A particle in a polyomino of 16 squares

· · · A B · ·
· C D E F · ·
G H I J K L M
· N O P · · ·

A to P are unit squares. Bound the lowest eigenvalue λ of the continuum −∇² in the lettered region, with ψ = 0 on its walls. How much does λ rise when one square is removed?

Bounds, including those on each rise, are rounded outwards (lower ones down, upper ones up). Gaps and rises come from the printed bounds.

Enlarging the region lowers λ, so the enclosing 7×4 box gives λ ≥ π²(1/49 + 1/16) ≥ 0.8182. Rounding it into a disc of the same area 16 also lowers it (Faber–Krahn), so λ ≥ 2.4048²π/16 ≥ 1.135. Along a wall-to-wall chord of length ℓ, the kinetic energy is at least π²/ℓ² per unit probability. Summed over the axis-parallel chords through a point, 1/ℓ² is 1/49 + 1/16 = 65/784 in J; 1/16 + 1/16 = 1/8 in E; 1/49 + 1/9 = 58/441 in H, I and K; 1/16 + 1/9 = 25/144 in C, D, F and P; 1/9 + 1/9 = 2/9 in N and O; 1/16 + 1/4 = 5/16 in A; and no less in B, G, L and M. So λ ≥ 65π²/784 ≥ 0.8182.

The inscribed 3×3 rectangle CDEHIJNOP gives λ ≤ 2π²/9 ≤ 2.194. A better trial state mixes the normalized ground states of three rectangles, each extended by zero: u₁ on CDEHIJNOP (3×3, level 2.194), u₂ on CDEFHIJK (4×2, level 3.085) and u₃ on ABEFJK (2×3, level 3.565). Where they overlap, (∫uᵢuⱼ, ∫∇uᵢ·∇uⱼ) is (0.722, 1.24) for u₁u₂; (0.113, −0.384) for u₁u₃; (0.486, 0.834) for u₂u₃. These are rounded to the safe side, and ψ = 5u₁ + u₂ + 2u₃ has ∫ψ² ≥ 41.424 and ∫|∇ψ|² ≤ 80.251, so λ ≤ 1.938.

Hersch's method gives each shared edge its own number p, and adds p∫ψ² over that edge to the energy on one side and −p∫ψ² on the other, which changes nothing in total. Each square then separates into intervals with these Robin coefficients at their ends (∞ at walls), and λ is at least the lowest square's level. The table gives each interval's two coefficients and its ground state, with rounded constants and coordinates measured within the square, and adds up the exact levels, each rounded down.

square | x ends: ground state | y ends: ground state | level ≥
A | (∞, 0.59): sin(1.88x) | (−1.56, ∞): sinh(1.37(1−y)) | 3.517 − 1.881 = 1.636
B | (−0.59, ∞): sin(1.06(1−x)) | (−0.82, ∞): sin(0.722(1−y)) | 1.133 + 0.520 = 1.653
C | (∞, −0.61): sin(1.04x) | (−0.8, ∞): sin(0.759(1−y)) | 1.082 + 0.576 = 1.658
D | (0.61, −0.35): sin(0.207x + 0.33) | (−0.4, ∞): sin(1.26(1−y)) | 0.042 + 1.598 = 1.640
E | (0.35, 0.58): cos(0.923x − 0.36) | (−0.15, 1.56): sin(0.886(1−y) + 0.52) | 0.852 + 0.785 = 1.637
F | (−0.58, ∞): sin(1.08(1−x)) | (−0.12, 0.82): cos(0.696y + 0.17) | 1.159 + 0.484 = 1.643
G | (∞, −2.88): sinh(2.86x) | (∞, ∞): sin(πy) | −8.187 + 9.869 = 1.682
H | (2.88, −0.65): sin(0.452x + 0.16) | (0.85, 0.8): cos(1.20y − 0.62) | 0.204 + 1.445 = 1.649
I | (0.65, 0.12): cos(0.817x − 0.67) | (0.67, 0.4): cos(0.984y − 0.60) | 0.668 + 0.968 = 1.636
J | (−0.12, 1.16): cos(0.813x + 0.15) | (1.12, 0.15): cos(0.994y − 0.84) | 0.660 + 0.988 = 1.648
K | (−1.16, 2.86): sinh(1.03(1−x) + 0.38) | (∞, 0.12): sin(1.64y) | −1.057 + 2.701 = 1.644
L | (−2.86, 2.88): sinh(2.86(1−x) + 2.8) | (∞, ∞): sin(πy) | −8.180 + 9.869 = 1.689
M | (−2.88, ∞): sinh(2.86(1−x)) | (∞, ∞): sin(πy) | −8.187 + 9.869 = 1.682
N | (∞, −0.56): sin(1.10x) | (∞, −0.85): sin(0.661y) | 1.209 + 0.436 = 1.645
O | (0.56, 0.22): cos(0.842x − 0.59) | (∞, −0.67): sin(0.963y) | 0.709 + 0.927 = 1.636
P | (−0.22, ∞): sin(1.42(1−x)) | (∞, −1.12): sinh(0.607y) | 2.007 − 0.369 = 1.638

Hence λ ≥ 1.636, set by A, I and O. Subdividing tightens this. Each row below uses the optimal p on its grid for the lower bound, and Rayleigh–Ritz with piecewise biquadratic functions for the upper one. Graded parts grow as 1:3:5:… from both ends.

parts per side | numbers p | functions | lower | upper | gap/upper | time
1 | 21 | 43 | 1.642 | 1.776 | 7.5% | 10 ms
2 equal | 106 | 213 | 1.691 | 1.762 | 4.0% | 30 ms
4 equal | 468 | 937 | 1.722 | 1.756 | 1.9% | 60 ms
8 equal | 1960 | 3921 | 1.739 | 1.754 | 0.86% | 0.2 s
8 graded | 1960 | 3921 | 1.7448 | 1.7525 | 0.44% | 0.2 s
16 graded | 8016 | 16033 | 1.7500 | 1.7522 | 0.13% | 1.1 s

The certificate's 1.636 closes 81% of the gap between Faber–Krahn's 1.135 and the upper bound 1.7522.

Removing a square can only raise λ. The same method encloses the new level, here for seven of the squares, favouring the well-occupied ones, beside the (uncertified) probability that each held before. Rises are measured from [1.7500, 1.7522].

removed | probability | lower | upper | rise
C | 2.5% | 2.054 | 2.061 | 17% to 18%
D | 10% | 2.886 | 2.897 | 64% to 66%
E | 14% | 2.557 | 2.564 | 45% to 47%
I | 26% | 3.138 | 3.146 | 79% to 80%
J | 19% | 3.136 | 3.145 | 78% to 80%
O | 7.2% | 2.348 | 2.355 | 34% to 35%
P | 3.2% | 2.207 | 2.214 | 25% to 27%